Frustrating spins 1/2 and 5/2 on a 7-site fragment of the face-centred cubic lattice

Sites 1, 4, 5, 6 have spin s = 1/2; sites 2, 3, 7 have spin s = 5/2. H = Σ J Sᵢ·Sⱼ over 10 bonds:
J = 2 on 1–4, 4–5, 4–6
J = 1 on 2–4, 3–4, 4–7
J = x on 1–2, 1–3, 2–7, 3–7
As x rises from 0, bound the first point x* at which the ground state's total spin changes.

Bounds are rounded outwards (lower ones down, upper ones up), and the intercepts and slopes of the states' lines are rounded up. Percentages come from the printed bounds.

Write H = A + xB. For x ≤ 0, Lieb–Mattis applies to the sublattices {1,2,3,5,6,7} and {4}, of spins 3×1/2 + 3×5/2 = 9 and 1/2, so S = 17/2. Let E be the lowest energy with S = 17/2, and F that of the other 9 sectors. Certified diagonalization (<0.1 s) gives, at x = 0:
S | multiplets | energy ≥ | slope ⟨B⟩ ≤
9/2 | 64 | −3.991 | −9.471
11/2 | 48 | −4.459 | −4.929
13/2 | 32 | −4.934 | 0.676
15/2 | 17 | −5.414 | 7.319
17/2 | 6 | −5.898 | 14.988
19/2 | 1 | 5.249 | 15.001
The 4 sectors left out have energy ≥ −3.534.

Split B into solvable pieces, with S(…) summing spins:
  S(1,7)·S(2,3) ≥ −3×(5 + 1) = −18
So B ≥ −18. By Weyl, F ≥ −5.414 − 18x while E's state at x = 0 gives E ≤ −5.897 + 14.988x, so x* ≥ 0.483/32.988 ≥ 0.0146.

E and F are concave, so they lie above their chords and below their states' lines ⟨A⟩ + x⟨B⟩. The spin holds while one of E's lines is under F's chords, and has changed once one of F's lines is under E's chords. A coarse scan first finds the spin changed at x = 0.5, so start there.
x = 0.5: E ≥ 1.593 with line −5.894 + 14.977x, and F ≥ −11.61 (S = 5/2) with line −2.626 − 17.964x.
  −5.897 + 14.988x minus F's chord is −0.483 at 0 and 13.207 at 0.5, so x* ≥ 0.5×0.483/13.69 ≥ 0.017.
  S = 15/2's line from x = 0, −5.413 + 7.319x, minus E's chord is 0.485 at 0 and −3.3465 at 0.5, so x* ≤ 0.5×0.485/3.8315 ≤ 0.064.
x = 0.05: E ≥ −5.149 with line −5.897 + 14.987x, and F ≥ −5.052 (S = 15/2) with line −5.41 + 7.195x.
  [0, 0.05] is safe: at worst, at 0.05, −5.147 < −5.052.
  −5.897 + 14.987x minus F's chord is −0.09565 at 0.05 and 13.2065 at 0.5, so x* ≥ 0.05 + 0.45×0.09565/13.30215 ≥ 0.0532.
  −5.41 + 7.195x minus E's chord is 0.09875 at 0.05 and −3.4055 at 0.5, so x* ≤ 0.05 + 0.45×0.09875/3.50425 ≤ 0.0627.
x = 0.07: E ≥ −4.8488 with line −5.8977 + 14.9865x, and F ≥ −4.9077 (S = 15/2) with line −5.409 + 7.1627x.
  −5.8977 + 14.9865x minus F's chord is −0.096375 at 0.05 and 0.059055 at 0.07, so x* ≥ 0.05 + 0.02×0.096375/0.15543 ≥ 0.06240.
  −5.409 + 7.1627x minus E's chord is 0.098135 at 0.05 and −0.058811 at 0.07, so x* ≤ 0.05 + 0.02×0.098135/0.156946 ≤ 0.06251.

So 0.06240 ≤ x* ≤ 0.06251. The width is 0.18% of the lower end, and Weyl's bound reached 23% of that end. To first order in x, S = 15/2 would cross at (−5.414 + 5.898)/(14.988 − 7.319) ≈ 0.0631. Classical spins start to cant near 0.0644. Further diagonalization finds a ground state with S = 15/2 at x = 0.0627; S = 5/2 at x = 0.5, 1, 1.5, 2, 3, 5 and 10.